The saturation field of a Heisenberg magnet on an infinite decorated chain of three sites per cell

Site i has spin sᵢ and spin vector Sᵢ (ħ = 1). H is the sum of h over all shifts of the site numbers by multiples of 3. When −BΣᵢ Sᵢᶻ is added, the fully polarized state is a ground state exactly when B ≥ B*. Enclose B* for
  (a) h = S₁·S₃ + S₂·S₃ + S₂·S₄ + S₂·S₅ + 2S₃·S₄, with all spins 1/2
  (b) h = S₁·S₃ + S₂·S₃ + S₂·S₄ + S₂·S₅ + S₃·S₄, with spin 1 on site 1; 2 on site 2; 3/2 on site 3
  (c) h = S₁·S₃ + S₂·S₃ + S₂·S₄ + S₂·S₅ + S₃·S₄, with spin 1 on sites 1 and 3; 1/2 on site 2
  (d) h = S₁·S₃ + 2S₂·S₃ + 2S₂·S₄ + 2S₂·S₅ + S₃·S₄, with spin 5/2 on sites 1 and 2; 1/2 on site 3

Bounds are rounded outwards (lower ones down, upper ones up). Percentages come from the rounded numbers as printed.

(a) Put nᵢ = sᵢ − Sᵢᶻ ≥ 0 and let J be the couplings. Counted from the polarized state, the energy is Σ Jnᵢnⱼ + Σ (B − Σⱼ Jsⱼ)nᵢ plus the transverse exchange. With |A|² = A†A, that exchange is the cross part of W/2, where
  W = |S₁⁺ + S₃⁺|² + |S₂⁺ + S₅⁺|² + |S₃⁺ + S₄⁺|² + |S₂⁺ + S₃⁺ + S₄⁺|² + translates.
The rest of W is Σ κᵢSᵢ⁻Sᵢ⁺, and Sᵢ⁻Sᵢ⁺ = nᵢ(2sᵢ + 1 − nᵢ) ≤ 2sᵢnᵢ. Both W and Σ Jnᵢnⱼ are nonnegative and can be dropped. So no number of flips lowers the energy once B ≥ Σⱼ Jsⱼ + κᵢsᵢ at every site:
site | Σⱼ Jsⱼ | κᵢ | field
1 | 2 | 1 + 1 + 1 = 3 | 7/2
2 | 2 | 1 + 1 + 1 = 3 | 7/2
3 | 2 | 1 + 1 + 1 = 3 | 7/2
So B* ≤ 7/2.

One magnon, made by Σ uᵢSᵢ⁻, lowers the energy if B < Σ Jsᵢsⱼ(uᵢ − uⱼ)²/Σ sᵢuᵢ². With u = (1, 0, −1) in every cell,
  B* ≥ [(3/4)·2² + (1/2)·1²]/[1²] = 7/2 = 3.5. The bounds meet, so B* = 7/2 = 3.5.

(b) Now
  W = |S₁⁺ + S₃⁺|² + (1/6)|S₂⁺ + 4S₃⁺|² + (1/6)|S₂⁺ + 4S₄⁺|² + |S₂⁺ + S₅⁺|² + (1/9)|S₂⁺ + 3S₃⁺ + 3S₄⁺|² + translates.
It is enough that B reach these fields:
site | Σⱼ Jsⱼ | κᵢ | field
1 | 5 | 1 + 8/3 + 1 = 14/3 | 29/3
2 | 13/2 | 1/6 + 1/6 + 1 + 1 + 1/9 = 22/9 | 205/18
3 | 4 | 1 + 8/3 + 1 = 14/3 | 11
So B* ≤ 205/18.

With u = (2, 7, −2), changing sign from cell to cell,
  B* ≥ [(3/2)·4² + 5·9² + 4·14²]/[(5/2)·2² + 2·7²] = 1213/108 ≥ 11.2314.

Hence 11.2314 ≤ B* ≤ 11.3889, a gap of 1.4% of the lower bound.

(c) Now
  W = |S₁⁺ + S₃⁺|² + |S₂⁺ + S₅⁺|² + |S₂⁺ + S₃⁺ + S₄⁺|² + translates.
It is enough that B reach these fields:
site | Σⱼ Jsⱼ | κᵢ | field
1 | 5/2 | 1 + 1 = 2 | 9/2
2 | 3 | 1 + 1 + 1 = 3 | 9/2
3 | 5/2 | 1 + 1 = 2 | 9/2
So B* ≤ 9/2.

With u = (1, 0, −1) in every cell,
  B* ≥ [2·2² + 1²]/[2·1²] = 9/2 = 4.5. The bounds meet, so B* = 9/2 = 4.5.

(d) Now
  W = |S₁⁺ + S₃⁺|² + (5/12)|S₂⁺ + 4S₃⁺|² + (5/12)|S₂⁺ + 4S₄⁺|² + 2|S₂⁺ + S₅⁺|² + (1/9)|S₂⁺ + 3S₃⁺ + 3S₄⁺|² + translates.
It is enough that B reach these fields:
site | Σⱼ Jsⱼ | κᵢ | field
1 | 6 | 1 + 20/3 + 1 = 26/3 | 83/3
2 | 16 | 5/12 + 5/12 + 2 + 2 + 1/9 = 89/18 | 1021/36
3 | 10 | 1 + 20/3 + 1 = 26/3 | 43/3
So B* ≤ 1021/36.

With u = (1, 4, −1), changing sign from cell to cell,
  B* ≥ [(5/4)·2² + 15·5² + (25/2)·8²]/[3·1² + (5/2)·4²] = 1180/43 ≥ 27.4418.

Hence 27.4418 ≤ B* ≤ 28.3612, a gap of 3.4% of the lower bound.